Traces of powers of H for seven Pauli strings on three qubits

Each site has a spin ½ with Pauli matrices X, Y, Z, and a string is a product of these. From symmetries and four moments of the spectrum, bound the lowest eigenvalue E₀ of
  (a) H = 3Z₃ + 3Y₁Z₂ + 2Z₁Y₂ + 2Y₁X₃ + X₁Z₃ − X₁Y₃ + 2Z₂X₃
  (b) H = −Z₃ − 3Y₁Z₂ − 3Z₁Y₂ + Y₁X₃ + 2X₁Z₃ − X₁Y₃ + 4Z₂X₃
  (c) H = −3Z₃ − 2Y₁Z₂ + 2Z₁Y₂ − 2Y₁X₃ + 3X₁Z₃ + 3X₁Y₃ − 3Z₂X₃

Bounds are rounded outwards (lower ones down, upper ones up). Percentages come from the rounded numbers as printed.

(a) Let τ be the trace divided by 8, which picks out the constant term. Then τ(H) = 0 and τ(H²) = 9 + 9 + 4 + 4 + 1 + 1 + 4 = 32. The commuting pairs give
  2(3Z₃)(3Y₁Z₂) = 18Y₁Z₂Z₃
  2(3Z₃)(2Z₁Y₂) = 12Z₁Y₂Z₃
  2(3Z₃)(X₁Z₃) = 6X₁
  2(3Y₁Z₂)(2Z₁Y₂) = 12X₁X₂
  2(3Y₁Z₂)(2Y₁X₃) = 12Z₂X₃
  2(3Y₁Z₂)(2Z₂X₃) = 12Y₁X₃
  2(2Y₁X₃)(X₁Z₃) = −4Z₁Y₃
  2(2Y₁X₃)(−X₁Y₃) = −4Z₁Z₃
  2(2Y₁X₃)(2Z₂X₃) = 8Y₁Z₂
so H² = 32 + 18Y₁Z₂Z₃ + 12Z₁Y₂Z₃ + 6X₁ + 12X₁X₂ + 12Z₂X₃ + 12Y₁X₃ − 4Z₁Y₃ − 4Z₁Z₃ + 8Y₁Z₂. Pairing equal strings, τ(H³) = 3·8 + 2·12 + 2·12 = 72 and τ(H⁴) = 32² + 18² + 12² + 6² + 12² + 12² + 12² + 4² + 4² + 8² = 2056.

By Samuelson's inequality, a value taken by a fraction w of a list is within √(variance·(1/w − 1)) of its mean. With w = 1/8, E₀ ≥ −√(32·7) = −4√14 ≥ −14.9667.

The same inequality holds for the spectrum of (H − 3)². For (H − a)², the mean is τ(H²) + a² and the variance is τ(H⁴) − τ(H²)² − 4aτ(H³) + 4a²τ(H²). Here the mean is 32 + 9 = 41 and the variance is 2056 − 1024 − 864 + 1152 = 1320. So (E₀ − 3)² ≤ 41 + √(1320·7) = 41 + 2√2310, and E₀ ≥ −8.7101.

The best mixed state proportional to (H − b)² has as its energy the lower root of τ(H²)x² − τ(H³)x − τ(H²)². From 32x² − 72x − 1024 = 0, E₀ ≤ −4.6426. To do better, take the state (unnormalized, with Z = 1 on ↑):
  7|↑↑↓⟩ + (1 − 7i)|↑↓↓⟩ − i|↓↑↑⟩ + (1 − 6i)|↓↑↓⟩ − |↓↓↑⟩ + 6|↓↓↓⟩ on sites 1, 2 and 3, with ⟨Z₃⟩ = −85/87, ⟨X₁Y₃⟩ = 14/87, ⟨X₁Z₃⟩ = −13/87, ⟨Y₁Z₂⟩ = ⟨Z₁Y₂⟩ = −28/29, ⟨Y₁X₃⟩ = −14/87, ⟨Z₂X₃⟩ = 4/29
This gives ⟨H⟩ = 3·(−85/87) + 3·(−28/29) + 2·(−28/29) + 2·(−14/87) − 13/87 − 14/87 + 2·(4/29) = −706/87 ≤ −8.1149.

Hence −8.7101 ≤ E₀ ≤ −8.1149, a gap of 7.3% of the trial energy's depth below the spectrum's mean (at 0). Numerically (uncertified) E₀ ≈ −8.1872, so the lower bound has 88% of the slack.

(b) Here τ(H²) = 1 + 9 + 9 + 1 + 4 + 1 + 16 = 41. The commuting pairs give
  2(−Z₃)(−3Y₁Z₂) = 6Y₁Z₂Z₃
  2(−Z₃)(−3Z₁Y₂) = 6Z₁Y₂Z₃
  2(−Z₃)(2X₁Z₃) = −4X₁
  2(−3Y₁Z₂)(−3Z₁Y₂) = 18X₁X₂
  2(−3Y₁Z₂)(Y₁X₃) = −6Z₂X₃
  2(−3Y₁Z₂)(4Z₂X₃) = −24Y₁X₃
  2(Y₁X₃)(2X₁Z₃) = −4Z₁Y₃
  2(Y₁X₃)(−X₁Y₃) = −2Z₁Z₃
  2(Y₁X₃)(4Z₂X₃) = 8Y₁Z₂
so H² = 41 + 6Y₁Z₂Z₃ + 6Z₁Y₂Z₃ − 4X₁ + 18X₁X₂ − 6Z₂X₃ − 24Y₁X₃ − 4Z₁Y₃ − 2Z₁Z₃ + 8Y₁Z₂. Pairing equal strings, τ(H³) = −3·8 − 24 + 4·(−6) = −72 and τ(H⁴) = 41² + 6² + 6² + 4² + 18² + 6² + 24² + 4² + 2² + 8² = 2789.

With w = 1/8, E₀ ≥ −√(41·7) = −√287 ≥ −16.9411.

The same inequality holds for the spectrum of (H − 3/2)². Here the mean is 41 + 9/4 = 173/4 and the variance is 2789 − 1681 + 432 + 369 = 1909. So (E₀ − 3/2)² ≤ 173/4 + √(1909·7) = 173/4 + √13363, and E₀ ≥ −11.1036.

From 41x² + 72x − 1681 = 0, E₀ ≤ −7.3410. To do better, take the state:
  (2 + 6i)|↑↑↑⟩ − 4i|↑↑↓⟩ − 6|↑↓↑⟩ + (−3 + i)|↑↓↓⟩ − 7|↓↑↑⟩ + (3 − i)|↓↑↓⟩ + (2 + 7i)|↓↓↑⟩ + 3i|↓↓↓⟩ on sites 1, 2 and 3, with ⟨Z₃⟩ = 133/223, ⟨X₁Y₃⟩ = 26/223, ⟨X₁Z₃⟩ = −66/223, ⟨Y₁Z₂⟩ = 210/223, ⟨Y₁X₃⟩ = −178/223, ⟨Z₁Y₂⟩ = 128/223, ⟨Z₂X₃⟩ = −168/223
This gives ⟨H⟩ = −133/223 − 3·(210/223) − 3·(128/223) − 178/223 + 2·(−66/223) − 26/223 + 4·(−168/223) = −2155/223 ≤ −9.6636.

Hence −11.1036 ≤ E₀ ≤ −9.6636, a gap of 15% of the trial energy's depth below the spectrum's mean (at 0). Numerically E₀ ≈ −9.7064, so the lower bound has 97% of the slack.

(c) Here τ(H²) = 9 + 4 + 4 + 4 + 9 + 9 + 9 = 48. The commuting pairs give
  2(−3Z₃)(−2Y₁Z₂) = 12Y₁Z₂Z₃
  2(−3Z₃)(2Z₁Y₂) = −12Z₁Y₂Z₃
  2(−3Z₃)(3X₁Z₃) = −18X₁
  2(−2Y₁Z₂)(2Z₁Y₂) = −8X₁X₂
  2(−2Y₁Z₂)(−2Y₁X₃) = 8Z₂X₃
  2(−2Y₁Z₂)(−3Z₂X₃) = 12Y₁X₃
  2(−2Y₁X₃)(3X₁Z₃) = 12Z₁Y₃
  2(−2Y₁X₃)(3X₁Y₃) = −12Z₁Z₃
  2(−2Y₁X₃)(−3Z₂X₃) = 12Y₁Z₂
so H² = 48 + 12Y₁Z₂Z₃ − 12Z₁Y₂Z₃ − 18X₁ − 8X₁X₂ + 8Z₂X₃ + 12Y₁X₃ + 12Z₁Y₃ − 12Z₁Z₃ + 12Y₁Z₂. Pairing equal strings, τ(H³) = −2·12 − 2·12 − 3·8 = −72 and τ(H⁴) = 48² + 12² + 12² + 18² + 8² + 8² + 12² + 12² + 12² + 12² = 3620.

With w = 1/8, E₀ ≥ −√(48·7) = −4√21 ≥ −18.3304.

The same inequality holds for the spectrum of (H − 3/2)². Here the mean is 48 + 9/4 = 201/4 and the variance is 3620 − 2304 + 432 + 432 = 2180. So (E₀ − 3/2)² ≤ 201/4 + √(2180·7) = 201/4 + 2√3815, and E₀ ≥ −11.6827.

From 48x² + 72x − 2304 = 0, E₀ ≤ −7.7186. To do better, take the state:
  (2 + 3i)|↑↑↑⟩ + 2i|↑↑↓⟩ + 3|↑↓↑⟩ + (−2 + i)|↑↓↓⟩ − 4|↓↑↑⟩ − |↓↑↓⟩ + (−2 − 4i)|↓↓↑⟩ + i|↓↓↓⟩ on sites 1, 2 and 3, with ⟨Z₃⟩ = 47/69, ⟨X₁Y₃⟩ = −8/23, ⟨X₁Z₃⟩ = −10/23, ⟨Y₁Z₂⟩ = 56/69, ⟨Y₁X₃⟩ = 16/23, ⟨Z₁Y₂⟩ = −40/69, ⟨Z₂X₃⟩ = 40/69
This gives ⟨H⟩ = −3·(47/69) − 2·(56/69) + 2·(−40/69) − 2·(16/23) + 3·(−10/23) + 3·(−8/23) − 3·(40/69) = −237/23 ≤ −10.3043.

Hence −11.6827 ≤ E₀ ≤ −10.3043, a gap of 13% of the trial energy's depth below the spectrum's mean (at 0). Numerically E₀ ≈ −10.3920, so the lower bound has 94% of the slack.